Lowest energy at 3 flux quanta per cell in a rectangular lattice with plane group p2mm

A spinless charge in the infinite plane has H = (−i∇ − A)² + V, with

V = −0.1 C₁ − 0.2 C₂
C₁ = cos y
C₂ = cos x cos y

The coordinates are the phases bᵢ·r of the cell's reciprocal basis, so ∇² = ∂x² + 1.5∂y², with energies in units of ħ²b₁²/2m. Reciprocal vectors G = (h, j) have integer entries, and |G|² = h² + 1.5j². Lengths are in units of 1/b₁. The field B = curl A is uniform, and B times the cell's area is 2π × 3. Bound the bottom E₀ of the spectrum.

Bounds are rounded outwards (lower ones down, upper ones up) unless marked ≈, and the factors exp(−X/2) and √(1 − exp(−X)) below are rounded up. Percentages come from the printed numbers.

The cell's area is 4π²/√1.5, so B ≈ 0.5847726, and without V the Landau levels are (2n + 1)B. Term by term, V ≥ v = −(0.1×1 + 0.2×1) = −0.3. Hence E₀ ≥ B + v ≥ 0.2847. By the diamagnetic inequality, E₀ is also at least its value with no field, which plane waves put above −0.0074. To mix the two, let K = (−i∇ − A)² ≥ B and write H = 0.9K + (0.1K + V). The bracket is at least the bottom of −0.1∇² + V, which plane waves put above −0.0853. So E₀ ≥ 0.9B − 0.0853 ≥ 0.4409, better than either.

Let P project on the lowest Landau level. It turns a wave exp(iG·r) into exp(−X/2) times a unitary, with X = |G|²/2B. These are the waves of V and V²:

wave | G² | sum of coefficients' sizes ≤ | X | exp(−X/2) ≤
C₁ | 1.5 | 1 | 1.283 | 0.527
C₂ | 2.5 | 1 | 2.138 | 0.344
C₃ = cos x | 1 | 1 | 0.855 | 0.653
C₄ = cos 2x | 4 | 1 | 3.42 | 0.181
C₅ = cos 2y | 6 | 1 | 5.13 | 0.077
C₆ = cos x cos 2y | 7 | 1 | 5.99 | 0.051
C₇ = cos 2x cos 2y | 10 | 1 | 8.55 | 0.014

So ‖PVP‖ ≤ 0.1×0.527 + 0.2×0.344 = 0.1215. Each wave leaks out of the level with amplitude √(1 − exp(−X)), so the squared coupling to higher levels is at most (0.1×0.851 + 0.2×0.94)² ≤ 0.0746. It's also at most ‖PV²P‖, and
V² = 0.015 + 0.02 C₃ + 0.01 C₄ + 0.015 C₅ + 0.02 C₆ + 0.01 C₇
makes that at most 0.015 + 0.02×0.653 + 0.01×0.181 + 0.015×0.077 + 0.02×0.051 + 0.01×0.014 ≤ 0.0322. The two blocks of H are at least B − 0.1215 ≥ 0.46327 and 3B + v ≥ 1.45431. The 2×2 matrix with that diagonal and squared coupling 0.0322 gives E₀ ≥ 0.4317, which is no improvement. From above, the level's Gaussian state damps each wave by exp(−X). Centred at (0, 0)π, where C₁ ≈ 1.000 and C₂ ≈ 1.000, it gives E₀ ≤ 0.5335.

The unitaries for (1, 0) and (0, 1) commute up to exp(±2πi × 1/3), so they reduce to 3×3 clock and shift matrices, times phases exp(iθ₁) and exp(iθ₂). Now let P keep N levels. At each θ, Ritz's method gives an upper bound. Any E < (2N + 1)B + v is a lower one if no eigenvalue falls below it on subtracting [PV²P − (PVP)²]/[(2N + 1)B + v − E] (Schur). The best state's energy is stationary in θ, so a grid of half-spacing δ misses it by at most ½Σ|V(G)|(|h| + |j|)²δ² ≈ 0.450δ², an allowance that the lower bounds include.

N | (2N + 1)B + v | E₀ ≥ | E₀ ≤ | width/(B − E₀) | allowance for θ | time
1 | 1.45 | 0.5033 | 0.5192 | 22% | 0.00017 | 0.99 s
2 | 2.62 | 0.5104 | 0.5152 | 6.6% | 1.9×10⁻⁵ | 1.2 s
4 | 4.96 | 0.51177 | 0.51211 | 0.47% | 1.9×10⁻⁵ | 1.1 s
8 | 9.64 | 0.511836 | 0.511857 | 0.029% | 1.9×10⁻⁵ | 1.6 s

So 0.511836 ≤ E₀ ≤ 0.511857, and the lattice lowers the energy by between 0.072915 and 0.072937. The lowest level's upper bound alone finds 90% of the proved 0.072915. At other fields:

flux quanta | B | E₀ | B − E₀
0 | 0 | [−0.0074, −0.0073] | [0.0073, 0.0074]
2 | 0.38985 | [0.3423, 0.3425] | [0.0473, 0.0476]
3 | 0.5847726 | [0.511836, 0.511857] | [0.072915, 0.072937]
6 | 1.16955 | [1.0361, 1.0363] | [0.1332, 0.1335]